A characteristic polynomial for hard-core bosons on an open chain of four sites

The bonds ⟨ij⟩ are 1–2, 2–3, 3–4. N bosons, at most one to a site, have H = Σ [V nᵢnⱼ − t(bᵢ†bⱼ + bⱼ†bᵢ)]. Enclose the lowest eigenvalue E₀ for
  (a) N = 2; t = 1 on 2–3 and 3 elsewhere; V = 8
  (b) N = 2; t = 1; V = −1
  (c) N = 2; t = 1; V = 1

Bounds are rounded outwards (lower ones down, upper ones up). Percentages come from the rounded numbers as printed.

(a) No off-diagonal element is positive, so by Perron–Frobenius some ground state is nonnegative and has every symmetry. Up to the site permutation (1 4)(2 3), the amplitudes (with their weights) are ψ₁ on 1100 (2), ψ₂ on 1010 (2), ψ₃ on 1001 (1), ψ₄ on 0110 (1). The weight w counts the configurations that share an amplitude. H is symmetric for the squared norm Σ wψ², and ⟨H⟩ = Σ wψ(Hψ)/Σ wψ². On the amplitudes, H acts as
  (Hψ)₁ = 8ψ₁ − ψ₂
  (Hψ)₂ = −ψ₁ − 3ψ₃ − 3ψ₄
  (Hψ)₃ = −6ψ₂
  (Hψ)₄ = −6ψ₂ + 8ψ₄
The sums of the principal minors, size by size, are 8 + 8 = 16; −1 + 64 − 18 − 18 = 27; −144 − 152 − 144 = −440; −1152. So q(x) = det(x − H) = x⁴ − 16x³ + 27x² + 440x − 1152 = (x − 8)(x³ − 8x² − 37x + 144).

Expand about a whole number just below the spectrum: q(−6 + u) = u⁴ − 40u³ + 531u² − 2476u + 1932. The roots u are real because H is Hermitian, and positive because the signs alternate. With cₖ the coefficient of uᵏ, Σ 1/u = −c₁/c₀ and Σ 1/u² = (c₁² − 2c₀c₂)/c₀², and each sum exceeds the term of the lowest root. Σ 1/u = 619/483 gives E₀ ≥ −5.2198 (Newton's step), and Σ 1/u² = (2476² − 2·1932·531)/1932² gives E₀ ≥ −6 + 1932/√4078792 ≥ −5.0434. The quotient of the sums is a weighted mean of the roots, so E₀ ≤ −6 + 2476·1932/4078792 ≤ −4.8271. The trial state ψ = (1, 9, 11, 4) has Hψ = (−1, −46, −54, −22) and ⟨H⟩ = (−2 − 828 − 594 − 88)/(2 + 162 + 121 + 16) = −216/43 ≤ −5.0232.

Hence −5.0434 ≤ E₀ ≤ −5.0232, a gap of 0.40% of the trial energy's depth below the best unsymmetrized configuration (at 0). Numerically (uncertified) E₀ ≈ −5.0337, so the upper bound has 52% of the slack.

(b) Now
  (Hψ)₁ = −ψ₁ − ψ₂
  (Hψ)₂ = −ψ₁ − ψ₃ − ψ₄
  (Hψ)₃ = −2ψ₂
  (Hψ)₄ = −2ψ₂ − ψ₄
The minors add to −1 − 1 = −2; −1 + 1 − 2 − 2 = −4; 2 + 3 + 2 = 7; −2. So q(x) = x⁴ + 2x³ − 4x² − 7x − 2 = (x − 2)(x + 1)(x² + 3x + 1). The lowest root is E₀ = −3/2 − √5/2 ≈ −2.6180.

(c) Now
  (Hψ)₁ = ψ₁ − ψ₂
  (Hψ)₂ = −ψ₁ − ψ₃ − ψ₄
  (Hψ)₃ = −2ψ₂
  (Hψ)₄ = −2ψ₂ + ψ₄
The minors add to 1 + 1 = 2; −1 + 1 − 2 − 2 = −4; −2 − 3 − 2 = −7; −2. So q(x) = x⁴ − 2x³ − 4x² + 7x − 2 = (x − 1)(x + 2)(x² − 3x + 1). The factor x² − 3x + 1 first vanishes at 3/2 − √5/2 ≈ 0.38. The lowest root is E₀ = −2.